Stretching zero-point energy of methacryloyl bromide

Consider the 5 bonds to hydrogen of methacryloyl bromide (SMILES C=C(C)C(=O)Br), with the dihedral O–C–C–C(also bonded to H and H) near 180°, leaving out all other motion: 1 is C–H (1.093 Å, a = 1.91 Å⁻¹); 2 is C–H (1.091 Å, a = 1.9 Å⁻¹); 3 and 4 are C–H (1.102 Å, a = 1.93 Å⁻¹); 5 is C–H (1.099 Å, a = 1.93 Å⁻¹). With Δrᵢ a bond's extension and aᵢ its Morse parameter, let xᵢ = aᵢΔrᵢ ∈ ℝ, pᵢ = −i∂/∂xᵢ and yᵢ = 1 − exp(−xᵢ). Wilson's kinetic matrix and B3LYP/def2-SVP force constants, rounded and without couplings under 0.4%, give symmetric matrices g and f. In cm⁻¹, H = p·gp + y·fy, with

p·gp = 66.1p₁² + 65.5p₂² + 67.5(p₃² + p₄² + p₅²) − 4.8p₁p₂ − 3p₃p₄ − 3.4(p₃p₅ + p₄p₅),
y·fy = 38800y₁² + 40000y₂² + 35700(y₃² + y₄²) + 36400y₅² + 460y₃y₄.

Bound its lowest eigenvalue E. All claims are about this model, not about experiment.

Bounds, including any figure marked "at least", are rounded outwards (lower ones down, upper ones up); within lower bounds, ε and d·η/2 are rounded up, and the bonds' energies down, while the full N is shrunk slightly. The percentages below come from the printed numbers.

Uncoupled, each bond would be a Morse oscillator with energy √(gᵢᵢfᵢᵢ) − gᵢᵢ/4, in all 1584.937 + 1602.266 + 2·1535.462 + 1550.607 = 7808.734. Since |2gᵢⱼpᵢpⱼ| ≤ ε(gᵢᵢpᵢ² + gⱼⱼpⱼ²) for ε = |gᵢⱼ|/√(gᵢᵢgⱼⱼ), and likewise for f, paying for the cross terms leaves the shares (0.963, 0.963, 0.951, 0.951, 0.948) of the gᵢᵢ and (1, 1, 0.993, 0.993, 1) of the fᵢᵢ. So E ≥ 1555.64 + 1572.64 + 2·1492.47 + 1510.18 = 7623.4, and with one quantum in bond 3 the next level is at least 10512.05.

Completing a square with any vector field F(x) gives p·gp ≥ div F − F·g⁻¹F. Take F = N(y − η) for a matrix N with diagonal d, so that div F = Σdᵢ(1 − yᵢ), and put η = f⁻¹d/2. What remains is a quadratic form, and

E ≥ tr N − d·η/2 whenever f − Nᵀg⁻¹N ⪰ 0.

For N = diag(1571.8, 1589, 1519.9, 1519.9, 1527.6) that matrix has the pivots 1370, 1.64, 1440, 1220, 1.38, and E ≥ 7728.2 − 79.88. The choice N = √(gf) makes the matrix vanish. Its trace is half the sum of the harmonic frequencies 3044.5, 3128.9, 3158.4, 3169.3, 3280.8, which before their rounding is at least 7890.9004. It has d = (1601.19, 1618.37, 1552.05, 1552.05, 1567.23) and η = (0.0206, 0.0202, 0.0216, 0.0216, 0.0215), whose unrounded values give d·η/2 ≤ 83.2803. A rounded version that passes the test exactly is N = [1601.19, −29.82, 0, 0, 0; −28.92, 1618.37, 0, 0, 0; 0, 0, 1552.04, −12.38, −19.92; 0, 0, −12.38, 1552.04, −19.92; 0, 0, −19.66, −19.66, 1567.23], which gives 7807.590.

From above, take the product of exp(−bᵢ(1 − mᵢ)xᵢ + bᵢyᵢ), with b = (24.23, 24.71, 23, 23, 23.22) and means ⟨y⟩ = m = (0.0206, 0.0202, 0.0216, 0.0216, 0.0215). Its energy is 3863.00 (kinetic) + 3862.81 (variances) + 83.14 (m·fm). Ritz's method multiplies it by polynomials in y. Each distance below is to the best opposite bound, 7807.629854 or 7807.629855, relative to the anharmonic correction 83.2803.

method | bound | distance | time
N diagonal | ≥ 7648.32 | 191% | 20 ms
N on bonds that meet (13 entries) | ≥ 7807.6201 | 0.012% | 20 ms
N full (25 entries) | ≥ 7807.6201 | 0.012% | 5 ms
degree 0 (1 function) | ≤ 7809.0 | 1.6% | 30 ms
degree 2 (21 functions) | ≤ 7807.650 | 0.024% | 30 ms
degree 4 (126 functions) | ≤ 7807.629882 | 3.4×10⁻⁵% | 40 ms
degree 6 (462 functions) | ≤ 7807.629855 | 1.2×10⁻⁶% | 40 ms

Temple's inequality, with the variance 0.001647 at degree 6 and the next level's bound 10512.05, gives E ≥ 7807.629854. That beats the full N. So 7807.629854 ≤ E ≤ 7807.629855 for methacryloyl bromide, and the uncoupled value is too high by at least 1.1.

Forcing some entries of N to zero, and maximizing its trace again, shows what the 5 kinds of pair with the largest |NᵢⱼNⱼᵢ| are worth; the loss is the fall in the lower bound. Couplings are relative to the geometric mean of the diagonal, and the correlation of the y's is the Ritz state's.

pairs | bonds | in g | in f | correlation | loss
(1,2) | C–H, C–H | −0.036 | 0 | −0.018 | 58
(3,5) (4,5) | C–H, C–H | −0.025 | 0 | −0.013 | 55
(3,4) | C–H, C–H | −0.022 | 0.006 | −0.014 | 24
(1,3) (1,4) | C–H, C–H | 0 | 0 | −1×10⁻¹¹ | <0.3
(1,5) | C–H, C–H | 0 | 0 | −1×10⁻¹¹ | <0.3

For other masses, recalculate the full N, and the Ritz value at degree 6 with b and m adapted to the new g. A deuteron on bond 1 makes g₁₁ = 35.61 and 7388.922 ≤ E ≤ 7388.934. A deuteron on bond 2 makes g₂₂ = 35.33 and 7384.999 ≤ E ≤ 7385.011. A deuteron on bond 3 makes g₃₃ = 36.37 and 7402.217 ≤ E ≤ 7402.229. A deuteron on bond 5 makes g₅₅ = 36.37 and 7398.229 ≤ E ≤ 7398.241. In this model deuterium therefore prefers bond 2 (C–H), by at least 3.9 cm⁻¹.

Gaps and ratios use the printed bounds unless stated. Intermediate decimals and uncertified values are each rounded from full precision. The final lower bound is from Temple's inequality. The rounded N that is printed proves less.